Vibrational levels v = 0 to 5 of ²⁴Mg¹⁹F⁺

The ¹Σ⁺ state of ²⁴Mg¹⁹F⁺, not rotating, is modelled in cm⁻¹ on the whole line by

H = −4.596 d²/dx² + V, V = 36750y² − 600y³ + 4300y⁴ + 2600y⁵ + 1400y⁶, y = 1 − e⁻ˣ < 1.

Here x = 1.7(r − 1.702) for a bond length r in Å, and the reduced mass 10.601 u gives the kinetic coefficient K = 4.596. V was fitted to CCSD(T)/def2-TZVPP energies from 1.49 to 2.07 Å (rms error 0.5 cm⁻¹ about its unrounded minimum) and made to keep a single well outside that range; the rounded numbers define H.

Enclose the eigenvalues E₀ < … < E₅. Could a single Morse curve have these 6 levels? All claims are about this model, not about experiment.

Bounds, including derived ones and any figure marked "at least", are rounded outwards (lower ones down, upper ones up). Unless stated otherwise, widths and differences come from the printed numbers.

A lower bound on E₅ from a trial function needs one on E₆ first. The Morse curve M = 37400(y − 0.0004)² − 25 lies under V, since V − M ≈ 24.99 + 29.92y − 650y² − 600y³ + 4300y⁴ + 2600y⁵ + 1400y⁶ is never negative for y ≤ 1 (Sturm's theorem). Its levels, 828.8617(v + ½) − 4.596(v + ½)² − 25, are lower bounds by the min–max principle: E₀ ≥ 388.2, E₁ ≥ 1207.9, E₂ ≥ 2018.4, E₃ ≥ 2819.7, E₄ ≥ 3611.8, E₅ ≥ 4394.7 and E₆ ≥ 5168.4.

As trial functions take φ_v = exp(−(89.47 − v)x − 90e⁻ˣ) L_v^(178.94 − 2v)(180e⁻ˣ), with L a Laguerre polynomial. They are the eigenfunctions of a Morse curve close to 37228(y − 0.000333)², and their mean energies ε and variances σ² are rational. Kato's inequalities, ε − σ²/(β − ε) ≤ E_v ≤ ε + σ²/(ε − α) for E_(v−1) ≤ α < ε < β ≤ E_(v+1), pass each level's best bound so far to its neighbour. Going down, the first step is 4404.4981 − 85.085/(5168.4 − 4404.4981) for E₅. Going up from E₀ ≤ 410.218, the first step is 1224.3962 + 14.08/814.1782 for E₁.

v | ε | σ² | lower | upper
0 | 410.2174 | 8.526 | 410.206 | 410.218
1 | 1224.3962 | 14.08 | 1224.378 | 1224.414
2 | 2030.8534 | 22.43 | 2030.825 | 2030.882
3 | 2829.6506 | 29.77 | 2829.612 | 2829.688
4 | 3620.8467 | 43.61 | 3620.791 | 3620.902
5 | 4404.4981 | 85.085 | 4404.386 | 4404.607

Lehmann's method uses all functions at once: if (H − λ)(H − 5168.4) is negative on a j-dimensional space, at least j levels lie between λ and 5168.4, and as at most 6 lie below that, E_(6−j) > λ. Take exp(−(84.47 + k)x − 90e⁻ˣ) for k = 0, …, N − 1, which span φ₀ to φ₅ at N = 6. With Ritz values from above, the widths, in parts per million of the fundamental (814.2 cm⁻¹), are as follows. The first row is the table above, and the others are taken before rounding. Only the first row's time includes optimizing the exponents.

functions | E₀ | E₁ | E₂ | E₃ | E₄ | E₅ | time
one each | 15 | 44 | 70 | 93 | 140 | 270 | 600 ms
N = 6 | 0.0064 | 0.27 | 2.8 | 8.9 | 27 | 130 | 8 ms
N = 10 | <0.001 | <0.001 | <0.001 | <0.001 | 0.0021 | 10 | 10 ms
N = 14 | <0.001 | <0.001 | <0.001 | <0.001 | <0.001 | <0.001 | 10 ms

Combining the same 6 functions divides the width by 2300 for E₀, and by 2.1 for E₅. For v = 3, ε is provably below E_v (by 0.00022), so the mean alone would have been a false upper bound. The best of these enclosures for ²⁴Mg¹⁹F⁺, rounded outwards, are:

v | E_v | E_v − 2E_(v−1) + E_(v−2)
0 | [410.21194, 410.21195] | –
1 | [1224.38955, 1224.38956] | –
2 | [2030.85068, 2030.85069] | [−7.71650, −7.71646]
3 | [2829.65082, 2829.65083] | [−7.66101, −7.66097]
4 | [3620.84088, 3620.84089] | [−7.61010, −7.61006]
5 | [4404.46750, 4404.46751] | [−7.56346, −7.56342]

A Morse spectrum has equal second differences, so these levels are not one. Extrapolating it from the lowest three gives 10E₂ − 15E₁ + 6E₀ for v = 5. That lies in [4403.93504, 4403.93535], and is too low by at least 0.53 cm⁻¹.

Gaps and ratios use the printed bounds unless stated. Intermediate decimals and uncertified values are each rounded from full precision.